Sturmian bounds for H₈⁷⁺ as a piece of the triangular lattice

Nuclei 1–8, each of charge 1, are fixed in the xy plane at (0,1), (1,0), (1,2), (2,1), (2,3), (3,2), (3,4) and (4,3), with x in units of 0.5 and y in units of 0.5√3. An electron in ℝ³, at distances r₁, …, r₈ from them, has H = −½Δ − 1/r₁ − … − 1/r₈ in atomic units. We enclose its ground energy E.

Bounds are rounded outwards (lower ones down, upper ones up), and the ratios Mv/v up for E's lower bound and down for its upper one. Gaps and percentages of −E come from the printed bounds.

The point group C₂h makes the sites within {1,8}, {2,7}, {3,6} and {4,5} equivalent. The table gives the distances Rᵢⱼ, the potential of the other charges Zⱼ, and ⟨H⟩ (rounded up) in each nucleus's own 1s orbital. Distances, overlaps and matrices are shown rounded, but used unrounded.
site | to 1 | to 2 | to 3 | to 4 | to 5 | to 6 | to 7 | to 8 | Σ Zⱼ/Rᵢⱼ | 1s energy
1 | 0 | 1 | 1 | 1 | 2 | 1.73 | 3 | 2.65 | 4.79 | −4.38
2 | 1 | 0 | 1.73 | 1 | 2.65 | 2 | 3.61 | 3 | 4.07 | −3.93
3 | 1 | 1.73 | 0 | 1 | 1 | 1 | 2 | 1.73 | 5.65 | −4.94
4 | 1 | 1 | 1 | 0 | 1.73 | 1 | 2.65 | 2 | 5.46 | −4.78
Site 3 gives E ≤ −4.94, and merging all 8 units of charge gives E ≥ −32.

In the inner product of −½Δ + k²/2, k/rᵢ = Σₙ Pᵢₙ/n, where Pᵢₙ projects on the n² Sturmians of shell n about site i (hydrogen orbitals, all with exponent k). So H ≥ −k²/2 exactly when K = Σ ZᵢPᵢₙ/n is at most k (Birman–Schwinger). Past shell N, replacing 1/n by 1/(N+1) raises K and gives a lower bound on E, while replacing it by 0 gives an upper bound. As Σₙ Pᵢₙ = 1, either leaves a finite matrix.

For N = 1, K ≤ 4 + ½Σ ZᵢPᵢ₁, and that sum's nonzero eigenvalues are those of Mᵢⱼ = S(Rᵢⱼ)Zⱼ, with the overlap S(R) = (1+kR)e^(−kR). For a positive v, the top one lies between the least and greatest (Mv)ᵢ/vᵢ (Collatz–Wielandt). At k = 4.7, S(1) = 0.052, S(1.73) = 0.0027, S(2) = 0.00086 and the rest are under 0.0005. Here are M, with its columns summed over equivalent sites, and a v:
M | 1,8 | 2,7 | 3,6 | 4,5 | v | Mv/v
1 | 1.000 | 0.052 | 0.055 | 0.053 | 1 | 1.160
2 | 0.052 | 1.000 | 0.004 | 0.052 | 1 | 1.108
3 | 0.055 | 0.004 | 1.052 | 0.104 | 1 | 1.214
4 | 0.053 | 0.052 | 0.104 | 1.003 | 1 | 1.211
So K ≤ 4 + 1.214/2 ≤ 4.7, and E ≥ −11.045.
For the upper bound, K ≥ Σ ZᵢPᵢ₁. At k = 2.3, S(1) = 0.331, S(1.73) = 0.093, S(2) = 0.056, S(2.65) = 0.016, S(3) = 0.0080 and S(3.61) = 0.0023. Here are M, with its columns summed over equivalent sites, and a v:
M | 1,8 | 2,7 | 3,6 | 4,5 | v | Mv/v
1 | 1.016 | 0.339 | 0.424 | 0.387 | 8 | 2.336
2 | 0.339 | 1.002 | 0.149 | 0.347 | 6 | 2.305
3 | 0.424 | 0.149 | 1.331 | 0.662 | 11 | 2.321
4 | 0.387 | 0.347 | 0.662 | 1.093 | 10 | 2.338
So K reaches 2.305 ≥ 2.3, and E ≤ −2.645.

More shells, with k tuned, give these bounds in interval arithmetic. Only functions invariant under C₂h are needed, as the ground state is positive.
N | functions | tail 8/(N+1) | lower | upper | gap/(−E) | time
1 | 4 | 4 | −10.6 | −2.6 | 129% | 20 ms
2 | 16 | 8/3 | −7.15 | −4.19 | 48% | 10 ms
3 | 40 | 2 | −6.46 | −5.21 | 20% | 20 ms
4 | 80 | 8/5 | −6.28 | −5.78 | 8.1% | 20 ms
6 | 224 | 8/7 | −6.211 | −6.137 | 1.2% | 50 ms
8 | 480 | 8/9 | −6.202 | −6.181 | 0.34% | 0.2 s
12 | 1456 | 8/13 | −6.1972 | −6.1917 | 0.089% | 1.6 s
13 | 1820 | 4/7 | −6.1968 | −6.1923 | 0.073% | 3.1 s
From N = 8 to 13 the gap falls like N^−3.2. The upper bound passes site 3's −4.94 by N = 3. An uncertified Ritz calculation in 380 Gaussians gives −6.1950.

A cut only misprices the weight beyond it. Here, uncertified, are the N = 13 trial state's weights ⟨Pᵢₙ⟩ in percent, the Gaussians' ⟨1/rᵢ⟩ = −∂E/∂Zᵢ, and the same derivative of the N = 2 lower bound.
site | n=1 | 2 | 3 | 4 | 5 | 6 | n>6 | ⟨1/rᵢ⟩ | at N=2
1 | 7.6 | 21.4 | 30.7 | 23.1 | 10.7 | 3.7 | 2.8 | 0.816 | 1.21
2 | 2.0 | 9.1 | 21.5 | 27.3 | 21.1 | 11.0 | 8.0 | 0.601 | 1.05
3 | 31.3 | 41.1 | 21.7 | 4.2 | 0.9 | 0.2 | 0.6 | 1.32 | 1.58
4 | 20.3 | 33.8 | 28.5 | 12.0 | 3.4 | 0.9 | 1.1 | 1.11 | 1.44
So ⟨−½Δ⟩ ≈ −6.195 + 2×0.816 + 2×0.601 + 2×1.32 + 2×1.11 ≈ 1.5. Cutting only some sites from 8 shells to 2 drops the lower bound from −6.202 to −6.614 for {2,7} (6.7% of −E), −6.419 for {1,8} (3.5%), −6.295 for {4,5} (1.5%) and −6.236 for {3,6} (0.55%).

Taking one nucleus away, with the others fixed, releases its repulsion less the rise in E:
removed | N | new E | repulsion lost | net energy released
1 | 8 | [−5.496, −5.477] | [4.7886, 4.7887] | [4.068, 4.093]
2 | 11 | [−5.6478, −5.6423] | [4.0659, 4.0660] | [3.511, 3.522]
3 | 8 | [−5.069, −5.046] | [5.6547, 5.6548] | [4.503, 4.532]
4 | 8 | [−5.287, −5.265] | [5.4553, 5.4554] | [4.523, 4.551]
These bounds don't decide whether losing 3 or 4 releases most.